Weighted Anderson clusters for the spin-½ Heisenberg ladder with unequal legs, and with ring exchange

Each cell n ∈ ℤ has spins aₙ and bₙ of length ½ (ħ = 1), and

H = Σₙ [aₙ·aₙ₊₁ + 2 bₙ·bₙ₊₁ + 0.5 aₙ·bₙ − 0.2 R(aₙ, bₙ, bₙ₊₁, aₙ₊₁)],

where R is the cyclic permutation of four spins plus its inverse. Bound the ground-state energy per cell, e, by sharing each coupling among its copies in a finite cluster, equally and then optimally.

Gaps come from the printed, rounded bounds.

If the translates of K add up to H, then e is at least K's lowest level. All bounds are verified and rounded outwards. On the consecutive sites a₁, b₁, a₂, b₂ (written a₁…b₂), equal shares give

K = a₁·a₂ + 2 b₁·b₂ + (1/4) (a₁·b₁ + a₂·b₂) − (1/5) R(a₁, b₁, b₂, a₂).

For total spin 0, with a₁ + b₁ of length 0 or 1, the matrix is [[−23/40, −19√3/20], [−19√3/20, −47/40]]. The sectors of K begin at −2.548 for total spin 0 (2 multiplets), −1.056 for 1 (3) and 0.475 for 2 (1). So e ≥ −2.548.

On b₁…b₃, equal shares give

K = a₂·a₃ + b₁·b₂ + b₂·b₃ + (1/4) (a₂·b₂ + a₃·b₃) − (1/5) R(a₂, b₂, b₃, a₃).

The sectors of K begin at −1.992 for total spin ½ (5 multiplets), −0.714 for 3/2 (4) and 0.475 for 5/2 (1). So e ≥ −1.992.

The lowest multiplet has ⟨b₁·b₂⟩ = −0.33 and ⟨b₂·b₃⟩ = −0.59; ⟨a₂·b₂⟩ = −0.193 and ⟨a₃·b₃⟩ = −0.214. To first order, moving part of a positive coupling to a copy with a higher mean raises the level. Optimizing and rounding gives

K = a₂·a₃ + 1.25 b₁·b₂ + 0.75 b₂·b₃ + 0.5 a₂·b₂ − 0.2 R(a₂, b₂, b₃, a₃).

The sectors of K begin at −1.9523 for total spin ½, −0.912 for 3/2 and 0.475 for 5/2. So e ≥ −1.953.

Matrix-product states of bond dimension χ give e ≤ −1.226 (χ = 2), −1.479 (χ = 4), −1.518 (χ = 8), −1.524 (χ = 16) and −1.525 (χ = 32 to 48). For 13 of the 21 clusters tried, picked by their results, the table has the lower bound with equal shares, that level's total spin, and the bound with optimized shares. A gap is the distance to −1.525 as a fraction of that bound's depth below the infinite-temperature energy of −0.05.

cluster | spins | states | equal shares | total spin | gap | optimized | gap | time
a₁…b₂ | 4 | 16 | −2.548 | 0 | 69% | −2.548 | 69% | 0.01 s
b₁…b₃ | 5 | 32 | −1.992 | ½ | 32% | −1.953 | 29% | 0.01 s
a₁…b₃ | 6 | 64 | −1.787 | 0 | 18% | −1.662 | 9.3% | 0.02 s
b₁…b₄ | 7 | 128 | −1.733 | ½ | 14% | −1.659 | 9.1% | 0.03 s
a₁…b₄ | 8 | 256 | −1.825 | 0 | 20% | −1.658 | 9.0% | 0.1 s
b₁…b₅ | 9 | 512 | −1.684 | ½ | 11% | −1.597 | 4.9% | 0.2 s
a₁…b₅ | 10 | 1024 | −1.692 | 0 | 11% | −1.566 | 2.8% | 0.4 s
b₁…b₆ | 11 | 2048 | −1.644 | ½ | 8.1% | −1.565 | 2.7% | 0.6 s
a₁…b₆ | 12 | 4096 | −1.693 | 0 | 11% | −1.563 | 2.6% | 2 s
a₁…a₇ | 13 | 8192 | −1.645 | ½ | 8.1% | −1.555 | 2.0% | 4 s
b₁…b₇ | 13 | 8192 | −1.623 | ½ | 6.6% | −1.549 | 1.6% | 3 s
a₁…b₇ | 14 | 16384 | −1.646 | 0 | 8.2% | −1.542 | 1.2% | 7 s
b₁…a₈ | 14 | 16384 | −1.584 | 1 | 4.0% | −1.546 | 1.4% | 9 s

So −1.542 ≤ e ≤ −1.525. The lower bound comes from the row a₁…b₇, by a separate certificate that is not printed. Optimized, a₁…b₅ already beats the −1.584 of 14 spins with equal shares. On b₁…b₆ optimizing gains 0.079. With the rest kept equal, reweighting aₙ·aₙ₊₁ alone recovers 27% of the unrounded gain; bₙ·bₙ₊₁ alone, 44%; aₙ·bₙ alone, 18%; R(aₙ, bₙ, bₙ₊₁, aₙ₊₁) alone, 40% (separate gains need not add up).

On a₁…b₇, the rounded shares below, listed from left to right, prove e ≥ −1.544. This cluster's −1.542 in the table above uses the shares before rounding. At the optimum, some state of the lowest level gives all copies of a term one mean. The means are uncertified.

term | copies' means at equal shares | new shares | common mean at the optimum | trial state
aₙ·aₙ₊₁ | −0.57, −0.30, −0.42, −0.42, −0.30, −0.57 | 0.06, 0.18, 0.26, 0.26, 0.18, 0.06 | −0.402 | −0.393
bₙ·bₙ₊₁ | −0.56, −0.31, −0.42, −0.42, −0.31, −0.56 | 0.13, 0.35, 0.52, 0.52, 0.35, 0.13 | −0.408 | −0.393
aₙ·bₙ | −0.36, −0.25, −0.37, −0.28, −0.37, −0.25, −0.36 | −0.05, 0.08, 0.12, 0.2, 0.12, 0.08, −0.05 | −0.309 | −0.333
R(aₙ, bₙ, bₙ₊₁, aₙ₊₁) | 1.34, 0.58, 0.93, 0.93, 0.58, 1.34 | −0.02, −0.03, −0.05, −0.05, −0.03, −0.02 | 0.843 | 0.901

Periodic rings have the uncertified energies per cell −1.5612 for 6 cells (below [−1.542, −1.525]), −1.5068 for 7 (above) and −1.5375 for 8 (inside).

With coupling J on R(aₙ, bₙ, bₙ₊₁, aₙ₊₁), the cluster b₁…b₃ has these rounded best shares. The upper bounds use χ ≤ 16.

J | equal-share bound | shares of bₙ·bₙ₊₁ | aₙ·bₙ | e ≥ | e ≤
−0.1 | −1.868 | 1.1, 0.9 | 0.5, 0 | −1.856 | −1.444
−0.3 | −2.137 | 1.5, 0.5 | 0.5, 0 | −2.069 | −1.623
−0.4 | −2.297 | 1.5, 0.5 | 0.75, −0.25 | −2.181 | −1.733
−0.6 | −2.642 | 1.75, 0.25 | 1, −0.5 | −2.438 | −1.978